Bazley's bounds for two anyons with statistics parameter 1/2 in a trap, with softened dipolar repulsion

Two anyons in a plane gain the phase exp(iπα), α = 1/2, on exchange, and their wavefunction vanishes at contact. They have H = ½(p₁² + p₂² + r₁² + r₂²) + V in oscillator units, with V = 8/(8 + r³) at distance r. E is the lowest level with relative angular momentum α and an unexcited centre of mass.

Bounds are rounded outwards (lower ones down, upper ones up). Gaps come from the printed numbers.

Write the state as f(r) times the free r^(1/2) exp(−r²/4). On f, H = 5/2 + K + V, and means ⟨…⟩ have the weight r² exp(−r²/2). Here Krᵏ = k rᵏ − k(k + 1) rᵏ⁻², so Kr² = −6 + 2r² and Kr⁴ = −20r² + 4r⁴. ⟨Krᵏ⟩ = 0 and ⟨r⟩ = μ = 2√(2/π) ≈ 1.595769 give ⟨r²⟩ = 3, ⟨r³⟩ = 4μ, ⟨r⁴⟩ = 15, ⟨r⁵⟩ = 24μ, ⟨r⁶⟩ = 105, ⟨r⁷⟩ = 192μ, ⟨r⁸⟩ = 945, ⟨r⁹⟩ = 1920μ and ⟨r¹¹⟩ = 23040μ.

K has eigenfunctions f₀ = 1, f₁ = 1 − (1/3)r² and f₂ = 1 − (2/3)r² + (1/15)r⁴, at 0, 2 and 4, and ⟨f₁²⟩ = ⟨1 − (2/3)r² + (1/9)r⁴⟩ = 1 − 2 + 5/3 = 2/3 and ⟨f₂²⟩ = ⟨1 − (4/3)r² + (26/45)r⁴ − (4/45)r⁶ + (1/225)r⁸⟩ = 1 − 4 + 26/3 − 28/3 + 21/5 = 8/15. If P projects on the first n, Schwarz's inequality gives Bazley's V ≥ P(PV⁻¹P)⁻¹P. K plus this smaller operator is an n × n matrix with all other levels untouched, so its levels are lower bounds. V⁻¹ = (8 + r³)/8 needs
⟨f₀|8 + r³|f₀⟩ = ⟨8 + r³⟩ = 8 + 4μ
⟨f₀|8 + r³|f₁⟩ = ⟨8 − (8/3)r² + r³ − (1/3)r⁵⟩ = 8 − 8 + 4μ − 8μ = −4μ
⟨f₁|8 + r³|f₁⟩ = ⟨8 − (16/3)r² + r³ + (8/9)r⁴ − (2/3)r⁵ + (1/9)r⁷⟩ = 16/3 + (28/3)μ
⟨f₀|8 + r³|f₂⟩ = ⟨8 − (16/3)r² + r³ + (8/15)r⁴ − (2/3)r⁵ + (1/15)r⁷⟩ = (4/5)μ
⟨f₁|8 + r³|f₂⟩ = ⟨8 − 8r² + r³ + (104/45)r⁴ − r⁵ − (8/45)r⁶ + (13/45)r⁷ − (1/45)r⁹⟩ = −(36/5)μ
⟨f₂|8 + r³|f₂⟩ = ⟨8 − (32/3)r² + r³ + (208/45)r⁴ − (4/3)r⁵ − (32/45)r⁶ + (26/45)r⁷ + (8/225)r⁸ − (4/45)r⁹ + (1/225)r¹¹⟩ = 64/15 + (44/3)μ.
Normalized, V⁻¹ ≈ [[1.798, −0.9772, 0.2185], [−0.9772, 3.793, −2.409], [0.2185, −2.409, 6.485]], which is inverted before rounding.
n = 1 gives the level 8/(8 + 4μ) ≈ 0.556 < 2, so E − 5/2 ≥ 0.556.
For n = 2, inverting and adding K gives [[0.647, 0.167], [0.167, 2.307]], with lowest eigenvalue 1.477 − √(0.83² + 0.167²) ≈ 0.630 < 4, so E − 5/2 ≥ 0.630.
For n = 3, inverting and adding K gives [[0.6607, 0.2043, 0.0536], [0.2043, 2.4082, 0.1447], [0.0536, 0.1447, 4.2061]], with lowest eigenvalue 0.637 < 6, so E − 5/2 ≥ 0.636.

Rayleigh–Ritz in the same functions gives upper bounds. Here are the bounds on E − 5/2, with gaps relative to V's shift of this level, about 0.637.
n | lower | upper | gap
1 | 0.556 | 0.663 | 17%
2 | 0.6302 | 0.6379 | 1.2%
4 | 0.63720 | 0.63736 | 0.025%
8 | 0.637304 | 0.637350 | 0.0072%
16 | 0.63734803 | 0.63734832 | 4.6×10⁻⁵%
32 | 0.6373483065 | 0.6373483110 | 7.1×10⁻⁷%
Altogether 3.1373483065 ≤ E ≤ 3.1373483110.